11 repelling beads joined by 10 springs into a tree

Classical beads a to k move in three dimensions. Each of the springs ab, bc, bk, cd, cj, de, ef, ei, fg, fh has the energy r²/2, and each of the 55 pairs of beads adds 1/r², r being their distance. Springs can cross. Enclose the lowest energy E₀.

Bounds are rounded outwards (lower ones down, upper ones up), the best c down, and energies in other dimensions up. Unless stated otherwise, gaps come from the printed bounds.

For any w > 0, 1/r² ≥ m(w) − wr²/2 with m = √(2w), and equality at w = 2/r⁴. Giving each pair a weight w leaves Σ m(w) plus a quadratic form in the positions, with the matrix Ω = L − L(w), where L is the springs' graph Laplacian and L(w) that of the weights. So Ω ⪰ 0 proves E₀ ≥ Σ m(w).

Equal weights. The degrees are 1, 3, 3, 2, 3, 3, 1, 1, 1, 1, 1, and det(λ − L) = λ(λ − 1)²(λ⁴ − 8λ³ + 18λ² − 10λ + 1)(λ⁴ − 10λ³ + 32λ² − 36λ + 11). Its lowest nonzero root, 0.12772, must cover the eigenvalue 11w of L(w), so w = 0.01161 (rounded down) and E₀ ≥ 8.38.

Paths. There are 10, 13, 12, 8, 8, 4 pairs at graph distances D = 1, 2, 3, 4, 5, 6. Try w = c/D⁴. By Cauchy–Schwarz a pair's r² is at most D times the sum of r² along a shortest path, so it loads each spring there by c/D³, shared equally among such paths. The loads, divided by c, are
bc ef: 1 + 4/8 + 5/27 + 4/64 + 6/125 + 4/216 = 1.8142
cd de: 1 + 3/8 + 6/27 + 8/64 + 8/125 + 4/216 = 1.8047
cj ei: 1 + 2/8 + 3/27 + 2/64 + 2/125 = 1.4084
ab bk fg fh: 1 + 2/8 + 2/27 + 1/64 + 2/125 + 2/216 = 1.365
Loads up to 1 keep Ω ⪰ 0, so c ≈ 0.5512. The unrounded c gives m ≈ 1.04996, 0.26249, 0.11666, 0.06562, 0.04200, 0.02917 and E₀ ≥ 16.28. Testing Ω directly allows c = 0.6181, for 17.24.

Free weights. E is convex in the Gram matrix of the beads, so its minimum in 10 dimensions is easy to find, and its unrounded distances give the best w, here rounded down.
pairs | D | r | w | m | r in 3D
ab bk fg fh | 1 | 1.308 | 0.683 | 1.16876 | 1.31
bc ef | 1 | 1.460 | 0.44 | 0.93808 | 1.46
cd de | 1 | 1.440 | 0.465 | 0.96437 | 1.44
cj ei | 1 | 1.312 | 0.675 | 1.16190 | 1.31
ac ck eg eh | 2 | 2.490 | 0.052 | 0.32249 | 2.49
ak gh | 2 | 2.057 | 0.111 | 0.47117 | 2.05
bd df | 2 | 2.706 | 0.0372 | 0.27276 | 2.71
bj di dj fi | 2 | 2.277 | 0.0743 | 0.38549 | 2.28
ce | 2 | 2.879 | 0.0291 | 0.24125 | 2.88
ad dg dh dk | 3 | 3.630 | 0.0115 | 0.15166 | 3.63
aj gi hi jk | 3 | 3.150 | 0.0203 | 0.20149 | 3.15
be cf | 3 | 4.093 | 0.00712 | 0.11933 | 4.10
ci ej | 3 | 3.559 | 0.0124 | 0.15748 | 3.56
ae cg ch ek | 4 | 4.943 | 0.00334 | 0.08173 | 4.93–4.96
bf | 4 | 5.303 | 0.00252 | 0.07099 | 5.32
bi fj | 4 | 4.651 | 0.00427 | 0.09241 | 4.64
ij | 4 | 4.245 | 0.00616 | 0.11100 | 4.27
af bg bh fk | 5 | 6.119 | 0.00142 | 0.05329 | 5.99–6.27
ai gj hj ik | 5 | 5.441 | 0.00228 | 0.06753 | 5.18–5.66
ag ah gk hk | 6 | 6.905 | 0.000879 | 0.04193 | 6.49–7.27
Ω has the diagonal 0.113, 1.066, 1.261, 0.801, 1.261, 1.066, 0.113, 0.113, 0.108, 0.108, 0.113, and exact elimination finds only the positive pivots 0.113, 0.180, 0.280, 0.256, 0.444, 0.586, 0.001, 0.0005, 0.0003, 0.0004. So E₀ ≥ 18.675. Weights of 14 digits (0.02 s) give 18.6896, and with the best of 150 descents in 3D,
18.6896 ≤ E₀ ≤ 18.6916.

Relative to the upper bound, the gap is 55% with equal weights, 13% with paths, 7.8% with the best c and 0.011% with free weights. The relaxed optimum spans 5 dimensions (numerically), with Σx² = 68.2, 4.59, 4.16, 2.11, 2.11 along its principal axes. The trial has Σx² = 68.6, 6.53, 6.25. Of the gap, from unrounded values, 0.2% is the quadratic form Ω, and the tangents lose 99.8%, led by the rows of ai (56.4%), ag (30.2%) and af (12.0%). The best energies found in 1D (24.4111) and in 2D (18.7407) obey the same bound.